Boundary terms in a cluster bound for the Hubbard model on the tetramerized chain at n = 1/2

Spin-½ electrons move on an infinite one-dimensional lattice with sites A, B, C and D in each cell. Each cell's bonds, with the far end's cell offset in brackets, are of three types:
  α (in tetramers): A–B, C–D, with t = 1
  β (in tetramers): B–C, with t = 1
  γ (between tetramers): D–A(1), with t = 0.8
Each site has two bonds.

  H = −Σ_bonds t T_ij + Σ_sites U d_i,

with T_ij = Σ_σ (c†_iσ c_jσ + h.c.), n_i = n_i↑ + n_i↓ and d_i = n_i↑ n_i↓. Here U = 5. There are n = 1/2 electrons per site, or 2 per cell, and e is the ground-state energy per site.

Take the cluster A0 B0 C0 D0 A1 B1, with sites numbered 1 to 6 in that order. Sites are named by position, so B1 is site B of cell 1. Which equalities between the means of equivalent operators raise its lower bound on e most, once the weights of H's own terms are optimized?

Bounds are rounded outwards (lower ones down, upper ones up). Gaps and percentages come from the printed numbers.

Averaging a ground state over the lattice's symmetries keeps its energy and gives equivalent terms equal means. The equivalent sites are A ~ D and B ~ C. So if a cluster operator h has the same total coefficient, for each type of term, as one cell of H − μ Σ n_i, then 4e − 2μ = ⟨h⟩, which is at least the lowest level λ of h over all sectors of particle number and Sᶻ. Each bound has its own best μ, and a cluster's means refer to a mixture of the lowest states of h with the right density. The cluster has the bonds α 12 34 56, β 23, γ 45. Equal weights give
  h = −(2/3)(T_12 + T_34 + T_56) − T_23 − 0.8 T_45 + (10/3)(d_1 + d_2 + d_3 + d_4 + d_5 + d_6) − μ[(2/3)(n_1 + n_2 + n_3 + n_4 + n_5 + n_6)],
and e ≥ −0.77047 at μ ≈ −0.39. The largest sector has 400 states. Some of the means that should agree are (uncertified)
  d_2 0.033, d_3 0.032, d_6 0.002;
  T_12 0.873, T_34 0.837, T_56 0.838;
  n_1 0.358, n_4 0.503, n_5 0.558;
  n_2 0.621, n_3 0.600, n_6 0.359.
The optimized weights, at μ = −0.59, round to
  h = −0.45 T_12 − 1.23 T_34 − 0.32 T_56 − T_23 − 0.8 T_45 + 0.9 d_1 + 6.17 d_4 + 2.93 d_5 + 3.82 d_2 + 6.06 d_3 + 0.12 d_6 + 0.12 n_1 + 0.7 n_4 + 0.36 n_5 + 0.41 n_2 + 0.67 n_3 + 0.1 n_6.
With 0, 1, 2, … electrons the lowest levels are about 0.00, −1.14, −1.67, −1.761, −1.748, −1.47, −0.92, 0.24, 1.80, 5.39, 9.72, 16.50, 24.72. The proved minimum gives e ≥ [−1.76112 − 0.59 × 2]/4 = −0.73528.

Upper bounds come from trial states. Uncorrelated sites, filled at random so as to minimize just the on-site terms, have energy 0. A Hartree–Fock state (local spins up to 0.21, hardly any net spin) gives e ≤ −0.62559. Matrix-product states of bond dimension 16, 40 and 100 give e ≤ −0.70447, −0.70536 and −0.70541. A gap is the distance from a lower bound to −0.70541, relative to the energy 0.70541 gained over the uncorrelated sites.

If operators F and G are equivalent in the lattice, a multiple of F − G may be added to h, and the best one forces ⟨F⟩ = ⟨G⟩. We write S_i for the spin at i, X_ij = Σ_σ (c†_iσ c_jσ + h.c.) n_i,−σ, Y_ij = Σ_σ (c†_iσ c_jσ + h.c.)(n_i,−σ − n_j,−σ)² and S_ij = ½ c†_i σ c_j + h.c. (σ being the Pauli matrices). For the five types of operator whose means disagree most, among simple ones on up to three orbitals, imposing just the most violated relation gives
  S_6·S_45 − S_3·S_45, with mean 0.055: e ≥ −0.73380;
  T_35 − T_46, with mean 0.053: e ≥ −0.73416;
  n_4 T_35 − n_5 T_46, with mean 0.049: e ≥ −0.73422;
  Y_34 − Y_56, with mean 0.041: e ≥ −0.73403;
  n_6 T_35 − n_3 T_46, with mean 0.040: e ≥ −0.73455.
Each step below makes such trials and keeps the best, reoptimizing all coefficients. An arrow is a translation, and ~ another symmetry.
step | F | G | their sites | ⟨F⟩, ⟨G⟩ before | both after | lower bound | its rise as a share of the starting gap
1 | S_6·S_45 | S_3·S_45 | B1 D0 A1 ~ C0 D0 A1 | −0.106, −0.161 | −0.148 | −0.73380 | 5.0%
2 | n_6 T_35 | n_3 T_46 | B1 C0 A1 ~ C0 D0 B1 | 0.276, 0.259 | 0.267 | −0.73366 | 0.5%
3 | S_1·S_23 | S_4·S_23 | A0 B0 C0 ~ D0 B0 C0 | −0.152, −0.164 | −0.161 | −0.73359 | 0.2%
4 | X_12 | X_56 | A0 B0 → A1 B1 | 0.097, 0.092 | 0.095 | −0.73348 | 0.4%
5 | Y_34 | Y_12 | C0 D0 ~ A0 B0 | 0.207, 0.202 | 0.205 | −0.73341 | 0.2%
6 | S_3·S_46 | S_6·S_35 | C0 D0 B1 ~ B1 C0 A1 | −0.085, −0.089 | −0.087 | −0.73337 | 0.1%
7 | S_4·S_13 | S_1·S_24 | D0 A0 C0 ~ A0 B0 D0 | −0.086, −0.090 | −0.088 | −0.73334 | 0.1%

Optimizing the weights of H's terms imposes 10 relations and gives −0.73528. Whole families, with P_ij = c†_i↑ c†_i↓ c_j↓ c_j↑ + h.c. and R_kij = c†_k↑ c†_k↓ (c_i↓ c_j↑ + c_j↓ c_i↑) + h.c., add to that:
family | more relations | lower bound | share of that gap closed
+ X_ij | 12 | −0.73333 | 6.5%
+ S_k·S_ij | 12 | −0.73354 | 5.8%
+ n_k S_i·S_j | 12 | −0.73355 | 5.8%
+ S_i·S_j | 4 | −0.73356 | 5.8%
+ n_k T_ij | 12 | −0.73363 | 5.5%
+ n_i n_j | 4 | −0.73378 | 5.0%
+ R_kij | 12 | −0.73379 | 5.0%
+ Y_ij | 4 | −0.73400 | 4.3%
+ T_ij | 2 | −0.73416 | 3.7%
+ n_k n_i n_j | 4 | −0.73449 | 2.6%
+ d_k T_ij | 12 | −0.73475 | 1.8%
+ n_i d_j | 12 | −0.73477 | 1.7%
+ P_ij | 4 | −0.73524 | 0.1%
+ the families on up to two orbitals together | 46 | −0.73310 | 7.3%
+ the families on up to three orbitals together | 122 | −0.73296 | 7.8%
The first eight families' largest mismatches at the optimized weights are X_63 0.080 against X_36 0.049; S_6·S_45 −0.106 against S_3·S_45 −0.161; n_3 S_5·S_6 −0.017 against n_6 S_3·S_4 −0.037; S_5·S_6 −0.050 against S_3·S_4 −0.087; n_4 T_35 0.139 against n_5 T_46 0.090; n_3 n_4 0.143 against n_5 n_6 0.121; R_635 0.075 against R_346 0.050; Y_34 0.218 against Y_56 0.177.
The families d_i d_j and d_k S_i·S_j, with 16 relations in all, gain next to nothing alone and have no row. The last row took 5 s from a warm start, and the seven chosen relations reach 84% of its gain over their starting point.

The gap 0.02755 of the best bound splits among the terms of H by the difference of their uncertified means:
term | coefficient per site | mean in the bound | in the best trial state | part of the gap
d_i on A and D | 2.5 | 0.01105 | 0.00928 | −0.004
d_i on B and C | 2.5 | 0.01536 | 0.01803 | 0.007
T_ij on α bonds | −0.5 | 0.85680 | 0.84891 | 0.004
T_ij on β bonds | −0.25 | 0.85640 | 0.88344 | −0.007
T_ij on γ bonds | −0.2 | 0.78240 | 0.64200 | 0.028

Result: −0.73296 ≤ e ≤ −0.70541, a gap of 3.9%. The lower bound comes from adding the families on up to three orbitals together, by a separate certificate that is not shown. The best mean-field energy found, −0.62559, is too high by 0.07982 to 0.10737.